A stack of six layers of electrons

Fermions with the Coulomb interaction fill parallel planes, each with density 1/(πr_s²) and a neutralizing background in that plane, with no tunnelling. In Hartree units, we bound the ground-state energy per particle, ε, for d = 20, 30 and 80.

Layer | Height z | Charge | r_s | Flavours | Principal masses
1 | 0 | −1 | 40 | 1 | 1, 9
2 | d | −1 | 60 | 2 | 0.5, 4.5
3 | 2d | −1 | 30 | 6 | 0.5, 4.5
4 | 3d | −1 | 50 | 2 | 0.5
5 | 4d | −1 | 30 | 4 | 1, 2
6 | 6d | −1 | 60 | 4 | 5

Bounds on ε are rounded outwards (lower ones down, upper ones up). Gaps and the trial's gain come from the printed numbers.

A layer with ν flavours has kinetic energy at least t = 1/(ν m r_s²), and its Fermi sea has the exchange energy −8/(3π√ν r_s), with m the masses' geometric mean and exchange reduced by the ellipse. From above, each layer is independently a sea, a polarized sea or a crystal (a polarized determinant of Gaussians on a triangular lattice). Let x be its share of the particles.

Layer | Share x | t | Exchange | Best state | Kinetic | Potential
1 | 225/1369 | 0.000208 | −0.0197 | crystal | 0.00132 | −0.02627
2 | 100/1369 | 0.0000926 | −0.00930 | crystal | 0.00101 | −0.01735
3 | 400/1369 | 0.000123 | −0.0107 | crystal | 0.00292 | −0.03377
4 | 144/1369 | 0.000400 | −0.0120 | crystal | 0.00189 | −0.02026
5 | 400/1369 | 0.000196 | −0.0140 | crystal | 0.00273 | −0.03470
6 | 100/1369 | 0.0000139 | −0.00707 | crystal | 0.000481 | −0.01804
So Σxt = 0.00018 and ε ≤ −0.0268.

From below (Onsager, Lieb–Narnhofer), smear each charge of layer i, and its background, over a ball of radius Rᵢ, and let zᵢⱼ be the layers' distances. By Newton's theorem that can only lower repulsion. The smeared energy is positive, once the self-energies 3x/(5R) are added. A sheet's potential is −2πn|z|, so unsmearing the backgrounds costs xᵢ⟨|zᵢⱼ + h − h′| − zᵢⱼ⟩/r_s,j² for each ordered pair of layers, h and h′ being heights in their balls. Within a layer that's 18xR/(35r_s²). For hollow shells 3/5 and 18/35 become 1/2 and 2/3.

d = 20 | 1 | 2 | 3 | 4 | 5 | 6
R | 35 | 30 | 27 | 27 | 29 | 45
R/r_s | 0.88 | 0.50 | 0.90 | 0.54 | 0.97 | 0.75
self-energy | 0.00282 | 0.00146 | 0.00649 | 0.00234 | 0.00605 | 0.00097
own background | 0.00185 | 0.00031 | 0.00451 | 0.00058 | 0.00484 | 0.00047
The overlap 4–5 (27 + 29 > 20) costs 0.00053, 3–4 (27 + 27 > 20) costs 0.00046, 2–3 (30 + 27 > 20) costs 0.00039, 1–2 (35 + 30 > 20) costs 0.00033 and 5–6 (29 + 45 > 40) costs 0.00011. The remaining overlaps 1–3, 1–4, 2–4, 3–5 and 4–6 together cost 0.00010. So ε ≥ 0.00018 − 0.02013 − 0.01256 − 0.00192, which certifies −0.0345.

d = 30 | 1 | 2 | 3 | 4 | 5 | 6
R | 39 | 35 | 30 | 32 | 31 | 56
R/r_s | 0.98 | 0.58 | 1.0 | 0.64 | 1.0 | 0.93
self-energy | 0.00253 | 0.00125 | 0.00584 | 0.00197 | 0.00566 | 0.00078
own background | 0.00206 | 0.00037 | 0.00501 | 0.00069 | 0.00518 | 0.00058
The overlap 4–5 (32 + 31 > 30) costs 0.00024, 3–4 (30 + 32 > 30) costs 0.00022, 2–3 (35 + 30 > 30) costs 0.00019, 1–2 (39 + 35 > 30) costs 0.00019 and 5–6 (31 + 56 > 60) costs 0.00002. The remaining overlaps 1–3, 2–4 and 3–5 together cost less than 0.00001. So ε ≥ 0.00018 − 0.01803 − 0.01389 − 0.00087, which certifies −0.0327.

d = 80 | 1 | 2 | 3 | 4 | 5 | 6
R | 43 | 62 | 32 | 54 | 32 | 65
R/r_s | 1.1 | 1.0 | 1.1 | 1.1 | 1.1 | 1.1
self-energy | 0.00229 | 0.00071 | 0.00548 | 0.00117 | 0.00548 | 0.00067
own background | 0.00227 | 0.00065 | 0.00534 | 0.00117 | 0.00534 | 0.00068
The overlaps 1–2, 2–3, 3–4 and 4–5 together cost less than 0.00001. So ε ≥ 0.00018 − 0.01580 − 0.01545 − 0.00001, which certifies −0.0311.

ε ≥ | d = 20 | d = 30 | d = 80
equal shells | −0.0364 (R = 24) | −0.0345 (R = 26) | −0.0332 (R = 30)
unequal shells | −0.0360 | −0.0340 | −0.0324
unequal balls | −0.0345 | −0.0327 | −0.0311
best gap/0.0270, the trial's gain over Σxt | 29% | 22% | 16%